Charge transfer with three strictly correlated electrons on 6 sites of a simple cubic lattice

A finite lattice model has three electrons, at most one per site. The sites are A (0,0,0), B (0,0,1), C (4,0,0), D (5,0,0), E (5,1,0), F (4,0,1). The screened pair energy 120 exp(−r/2)/r is rounded to w = 73, 42, 29, 4, 4, 2, 2, 2 at squared distances r² = 1, 2, 3, 16, 17, 25, 26, 27. For 0 ≤ x ≤ 0.9 the mean occupations are ρ = A 0.2, B x, C 0.8, D 0.6, E 0.9 − x, F 0.5. A plan is a mixture of configurations (lists of occupied sites) with these means, and V(x) is the least mean repulsion of any plan.

The pair energies are
   B C  D  E  F
A 73 4  2  2  4
B    4  2  2  4
C      73 42 73
D         73 42
E            29

Lower bounds. For a potential u on the sites, let c be the least of repulsion minus summed u over the 20 configurations. Averaging over a plan gives V(x) ≥ c + Σ u_i ρ_i(x), a line of slope u_B − u_E. Each u below is optimal at the stated x, and a configuration that attains c is in brackets.
1. At x = 0, u = (0, 0, 140, 140, 109, 96) has c = 79 − 280 = −201 (ACD) and Σuρ = 342.1 − 109x, so V ≥ 141.1 − 109x.
2. At x = 0.9, u = (33, 33, 64, 31, 0, 33) has c = 81 − 130 = −49 (ABC) and Σuρ = 92.9 + 33x, so V ≥ 43.9 + 33x.
3. Lines 1 and 2 cross at x ≈ 0.68, where u = (0, 0, 127, 94, 63, 96) has c = 79 − 221 = −142 (ACD) and Σuρ = 262.7 − 63x, so V ≥ 120.7 − 63x.
4. Lines 1 and 3 cross at x ≈ 0.44, where u = (0, 0, 127, 127, 96, 96) has c = 79 − 254 = −175 (ACD) and Σuρ = 312.2 − 96x, so V ≥ 137.2 − 96x.

Upper bounds. At both ends, and wherever the highest line changes, a plan attains it:
x = 0: 0.3 CDE + 0.3 CEF + 0.2 DEF + 0.1 ACD + 0.1 ACE costs 0.3·188 + 0.3·144 + 0.2·144 + 0.1·79 + 0.1·48 = 141.1.
Lines 1 and 4, x = 3.9/13 = 0.3: 0.3 CEF + 0.2 ACD + 0.2 BCD + 0.2 DEF + 0.1 BCE costs 0.3·144 + 0.2·79 + 0.2·79 + 0.2·144 + 0.1·48 = 108.4.
Lines 4 and 3, x = 16.5/33 = 0.5: 0.3 CEF + 0.2 ACD + 0.2 BCD + 0.2 BDF + 0.1 BCE costs 0.3·144 + 0.2·79 + 0.2·79 + 0.2·48 + 0.1·48 = 89.2.
Lines 3 and 2, x = 76.8/96 = 0.8: 0.3 BCF + 0.2 ACD + 0.2 BCD + 0.2 BDF + 0.1 BCE costs 0.3·81 + 0.2·79 + 0.2·79 + 0.2·48 + 0.1·48 = 70.3.
x = 0.9: 0.3 BCD + 0.3 BCF + 0.2 BDF + 0.1 ABC + 0.1 ACD costs 0.3·79 + 0.3·81 + 0.2·48 + 0.1·81 + 0.1·79 = 73.6.
Mixing neighbouring plans attains it in between, so V is exact throughout. Its greatest sag below its end-to-end chord is 14.4, and relative to that the largest gap was 77% with 2 lines and 13% with 3.

At a kink two potentials are optimal, so their difference stops a combination of counts n from fluctuating:
x | slope | in every optimal plan
0.3 | −109 → −96 | n(ABF) = 1
0.5 | −96 → −63 | n(DE) = 1
0.8 | −63 → 33 | n(AB) = 1
For any bias b between −63 and 33, V(x) − bx is least at x = 0.8.